Boundary terms in a cluster bound for the Kondo–Hubbard model on the zigzag ladder at n = 1

Spin-½ electrons move on an infinite one-dimensional lattice. Each site i also has a localized spin ½, labelled i′. The bonds are of two types:
  α (first neighbours): j–(j+1), with t = 1
  β (second neighbours): j–(j+2), with t = 0.8
Each site has four bonds.

  H = −Σ_bonds t T_ij + Σ_sites [U d_i + J_K S_i·S_i′],

with T_ij = Σ_σ (c†_iσ c_jσ + h.c.), n_i = n_i↑ + n_i↓, d_i = n_i↑ n_i↓ and S_i the spin at i. Here U = 2 and J_K = 3. There is n = 1 electron per site, and e is the ground-state energy per site.

Take 4 consecutive sites, numbered 1 to 4. Which equalities between the means of equivalent operators raise its lower bound on e most, starting from equal weights?

Bounds are rounded outwards (lower ones down, upper ones up). Gaps and percentages come from the printed numbers.

Averaging a ground state over the lattice's symmetries keeps its energy and gives equivalent terms equal means. So if a cluster operator h has the same total coefficient, for each type of term, as one cell of H − μ Σ n_i, then e − μ = ⟨h⟩, which is at least the lowest level λ of h over all sectors of particle number and Sᶻ. Each bound has its own best μ, and a cluster's means refer to a mixture of the lowest states of h with the right density. The cluster has the bonds α 12 23 34, β 13 24. Equal weights give
  h = −(1/3)(T_12 + T_23 + T_34) − 0.4(T_13 + T_24) + 0.75(S_1·S_1′ + S_2·S_2′ + S_3·S_3′ + S_4·S_4′) + 0.5(d_1 + d_2 + d_3 + d_4) − μ[0.25(n_1 + n_2 + n_3 + n_4)],
and e ≥ −2.6739 at μ ≈ 0.00. The largest sector has 346 states. Some of the means that should agree are (uncertified)
  S_1·S_1′ −0.660, S_2·S_2′ −0.629;
  d_1 0.050, d_2 0.066.

Upper bounds come from trial states. Uncorrelated sites, filled at random so as to minimize just the on-site terms, have energy −2.25. A Fermi sea among frozen local spins (hardly any net spin) gives e ≤ −1.3142. Matrix-product states of bond dimension 16, 40 and 100 give e ≤ −2.5037, −2.5080 and −2.5082. A gap is the distance from a lower bound to −2.5082, relative to the energy −2.25 + 2.5082 = 0.2582 gained over the uncorrelated sites.

If operators F and G are equivalent in the lattice, a multiple of F − G may be added to h, and the best one forces ⟨F⟩ = ⟨G⟩. Below, operators are averaged over the permutations generated by (1 4)(2 3). We write Y_ij = Σ_σ (c†_iσ c_jσ + h.c.)(n_i,−σ − n_j,−σ)², S_ij = ½ c†_i σ c_j + h.c. (σ being the Pauli matrices) and R_kij = c†_k↑ c†_k↓ (c_i↓ c_j↑ + c_j↓ c_i↑) + h.c. For the five types of operator whose means disagree most, among simple ones on up to three orbitals, imposing just the most violated relation gives
  S_2′·S_23 − S_1′·S_12, with mean 0.048: e ≥ −2.6714;
  n_1 S_3·S_3′ − n_2 S_4·S_4′, with mean 0.032: e ≥ −2.6664;
  S_2·S_2′ − S_1·S_1′, with mean 0.031: e ≥ −2.6535;
  n_2 S_3·S_3′ − n_2 S_1·S_1′, with mean 0.030: e ≥ −2.6635;
  n_2 S_2′·S_3′ − n_2 S_1′·S_2′, with mean 0.023: e ≥ −2.6736.
Each step below makes such trials and keeps the best, reoptimizing all coefficients.
step | F | G | ⟨F⟩, ⟨G⟩ before | both after | lower bound | its rise as a share of the starting gap
1 | S_2·S_2′ | S_1·S_1′ | −0.629, −0.660 | −0.643 | −2.6535 | 12%
2 | Y_12 | Y_23 | 0.387, 0.199 | 0.293 | −2.6413 | 7.4%
3 | S_2′·S_23 | S_1′·S_12 | 0.075, 0.017 | 0.069 | −2.6363 | 3.0%
4 | S_2′·S_23 | S_2′·S_12 | 0.069, 0.001 | 0.058 | −2.6225 | 8.3%
5 | n_1 T_23 | n_2 T_34 | 0.289, 0.259 | 0.264 | −2.6202 | 1.4%
6 | n_2 S_2′·S_4 | n_1 S_1′·S_3 | 0.070, 0.062 | 0.063 | −2.6191 | 0.7%
7 | n_2 S_1·S_2′ | n_1 S_1′·S_2 | 0.013, 0.006 | 0.006 | −2.6188 | 0.2%
8 | n_2 n_3 | n_1 n_2 | 0.986, 0.977 | 0.977 | −2.6186 | 0.1%
9 | R_234 | R_123 | 0.037, 0.033 | 0.035 | −2.6182 | 0.2%
10 | n_2 S_3′·S_4′ | n_1 S_2′·S_3′ | −0.037, −0.042 | −0.039 | −2.6182 | 0%
11 | S_1′·S_2 | S_2·S_3′ | 0.019, 0.014 | 0.017 | −2.6174 | 0.5%

Steps 2, 3, 4, 5, 6, 7, 8, 9, 10 and 11 bring in operators that h did not contain. Rounded to three decimals, the final certificate, at μ = 0.324, adds to h
  1.434(S_2·S_2′ − S_1·S_1′) + 0.03(Y_12 − Y_23) + 0.48(S_2′·S_23 − S_1′·S_12) + 0.406(S_2′·S_23 − S_2′·S_12) + 0.003(n_1 T_23 − n_2 T_34) + 0.291(n_2 S_2′·S_4 − n_1 S_1′·S_3) + 0.228(n_2 S_1·S_2′ − n_1 S_1′·S_2) + 0.073(n_2 n_3 − n_1 n_2) + 0.164(R_234 − R_123) + 0.314(n_2 S_3′·S_4′ − n_1 S_2′·S_3′) + 0.344(S_1′·S_2 − S_2·S_3′).
With 0, 1, 2, … electrons the lowest levels are about 0.00, −2.02, −2.76, −2.911, −2.941, −2.73, −2.34, −0.99, 0.81. The proved minimum gives e ≥ −2.9415 + 0.324 = −2.6175. A separate certificate, not shown, has less rounded coefficients, and its own minimum over all particle numbers gives −2.6174.

Optimizing the weights of H's terms imposes 4 relations and gives −2.6325. Whole families (on any orbitals, primed or not), with P_ij = c†_i↑ c†_i↓ c_j↓ c_j↑ + h.c. and X_ij = Σ_σ (c†_iσ c_jσ + h.c.) n_i,−σ, add to that:
family | more relations | lower bound | share of that gap closed
+ S_k·S_ij | 5 | −2.6202 | 10%
+ d_k S_i·S_j | 14 | −2.6219 | 8.5%
+ n_k S_i·S_j | 14 | −2.6234 | 7.3%
+ X_ij | 3 | −2.6249 | 6.1%
+ S_i·S_j | 5 | −2.6290 | 2.8%
+ d_k T_ij | 1 | −2.6299 | 2.1%
+ d_i d_j | 1 | −2.6316 | 0.7%
+ n_i d_j | 3 | −2.6317 | 0.6%
+ n_k T_ij | 1 | −2.6322 | 0.2%
+ P_ij | 1 | −2.6324 | 0.1%
+ R_kij | 1 | −2.6324 | 0.1%
+ Y_ij | 1 | −2.6324 | 0.1%
+ the families on up to two orbitals together | 15 | −2.6209 | 9.3%
+ the families on up to three orbitals together | 51 | −2.6161 | 13%
The first eight families' largest mismatches at the optimized weights are S_2′·S_23 0.069 against S_1′·S_12 −0.003; d_2 S_2′·S_3′ −0.001 against d_2 S_1′·S_2′ −0.010; n_2 S_2′·S_3′ −0.026 against n_2 S_1′·S_2′ −0.053; X_23 0.200 against X_12 0.160; S_1·S_2′ 0.032 against S_2·S_3′ 0.018; d_1 T_23 0.002 against d_2 T_34 −0.010; d_1 d_2 0.001 against d_2 d_3 0.0004; n_1 d_3 0.024 against n_2 d_4 0.021.
The family n_i n_j, with one relation, gains next to nothing alone and has no row. The last row took 2 s from a warm start, and the eleven chosen relations reach 98% of its gain over their starting point.

The gap 0.1079 of the best bound splits among the terms of H by the difference of their uncertified means:
term | coefficient per site | mean in the bound | in the best trial state | part of the gap
S_i·S_i′ | 3 | −0.6597 | −0.6872 | −0.083
d_i | 2 | 0.0506 | 0.0374 | −0.026
T_ij on α bonds | −1 | 0.2880 | 0.3226 | −0.035
T_ij on β bonds | −0.8 | 0.5629 | 0.2485 | 0.252

Result: −2.6161 ≤ e ≤ −2.5082, a gap of 42%. The lower bound comes from adding the families on up to three orbitals together, by a separate certificate that is not shown.